Bounds along a uniform stretch of BeH₂⁴⁺ (isosceles triangle with apex angle 90°)

Two electrons move in the continuum around fixed nuclei: H(1) and H(2) are each a distance R from Be, at an angle of 90°. In atomic units Ĥ = h₁ + h₂ + 1/r₁₂ + 8.7071…/R, with h = −∇²/2 − 1/r_H(1) − 4/r_Be − 1/r_H(2), and the last term of Ĥ is the Coulomb energy among the centres. The point group is C2v, with H(1) at (0, 0.71, −0.47)R, Be at (0, 0, 0.24)R and H(2) at (0, −0.71, −0.47)R. Enclose the lowest singlet and triplet at R = 0.8, 1.25 and 2, and the two-electron levels between those sizes.

Bounds are rounded outwards (lower ones down, upper ones up), with a²L rounded down and the tangents' coefficients up. Gaps come from the printed numbers.

Certified lower bounds on the lowest few levels of h are:

R | 1a₁ | 2a₁ | 1b₂ | 1b₁
0.8 | −10.527 | −4.443 | −4.242 | −3.725
1.25 | −9.609 | −4.005 | −3.741 | −3.335
2 | −9.005 | −3.322 | −3.120 | −2.930

The electrons' repulsion is positive, so filling those levels gives a lower bound, called bare. Bazley's bound restores part of the repulsion, by the Cauchy–Schwarz inequality 1/r₁₂ ≥ (Q r₁₂ Q)⁻¹ on a set Q of orbital pairs. Correlated Gaussians give the upper bound. If that lies below Bazley's bound ρ on the next level of the same symmetry (or a later one, if several are treated together), their residual, weighted by the inverse kinetic energy, gives a third lower bound (Temple and Lehmann). The lowest singlet has no node and so is totally symmetric, while for other spins the lower bounds are taken over every symmetry and Gaussians are tried in the likeliest. The leading configurations' weights are uncertified. These first tables omit the Coulomb energy among the centres, and give in brackets the gap to the upper bound as a share of the trial function's mean electron repulsion W.

R | lowest singlet found | W | bare | Bazley | ρ | best enclosure
0.8 | ¹A₁ (1a₁)² 98% | 2.201 | −21.054 | −18.850 (6.7%) | −13.752 | [−18.7020346, −18.7020100] (0.0011%)
1.25 | ¹A₁ (1a₁)² 98% | 2.183 | −19.218 | −17.035 (7.2%) | −12.62 | [−16.8777612, −16.8777451] (0.00074%)
2 | ¹A₁ (1a₁)² 98% | 2.189 | −18.010 | −15.814 (7.1%) | −11.526 | [−15.65907700, −15.65906940] (0.00035%)

R | lowest triplet found | W | bare | Bazley | ρ | best enclosure
0.8 | ³A₁ 1a₁ 2a₁ 98% | 0.979 | −14.970 | −13.959 (1.3%) | −13.028 | [−13.946147, −13.945902] (0.025%)
1.25 | ³A₁ 1a₁ 2a₁ 98% | 0.830 | −13.614 | −12.752 (1.1%) | −11.854 | [−12.743249, −12.743073] (0.021%)
2 | ³A₁ 1a₁ 2a₁ 95% | 0.679 | −12.327 | −11.598 (1.4%) | −10.985 | [−11.588844, −11.588556] (0.042%)

R | triplet − singlet with Bazley's bounds | with the best
0.8 | [4.7430100, 4.904098] | [4.7558630, 4.7561326]
1.25 | [4.1257451, 4.291927] | [4.1344961, 4.1346882]
2 | [4.06106940, 4.225444] | [4.07022540, 4.07052100]

Scaling lengths by R turns R²Ĥ into a kinetic energy plus R times a fixed potential, so for the total energy R²E is concave. At each size a, adding the centres' unrounded energy gives totals L ≤ E ≤ U. Chords of a²L bound R²E from below, and the trial function, of kinetic energy T, gives the tangent a²T + a(U − T)R from above. U is raised by 0.0001, which covers the rounding of T for R ≥ a/2.

a | singlet [L, U] | T | a²L | tangent | halfway to the next size
0.8 | [−7.8182, −7.8180] | 13.7684 | −5.0037 | 8.8118 − 17.2691R | E(1.025) ∈ [−9.8, −8.4]
1.25 | [−9.9121, −9.9119] | 13.6039 | −15.4877 | 21.2561 − 29.3947R | E(1.625) ∈ [−11.5, −10.0]
2 | [−11.3056, −11.3054] | 13.6445 | −45.2224 | 54.5780 − 49.8998R | —

a | triplet [L, U] | T | a²L | tangent | halfway to the next size
0.8 | [−3.0623, −3.0619] | 11.1418 | −1.9599 | 7.1308 − 11.3629R | E(1.025) ∈ [−5.23, −4.33]
1.25 | [−5.7776, −5.7772] | 10.1414 | −9.0275 | 15.8460 − 19.8982R | E(1.625) ∈ [−7.19, −6.25]
2 | [−7.2353, −7.2349] | 9.3269 | −28.9412 | 37.3076 − 33.1236R | —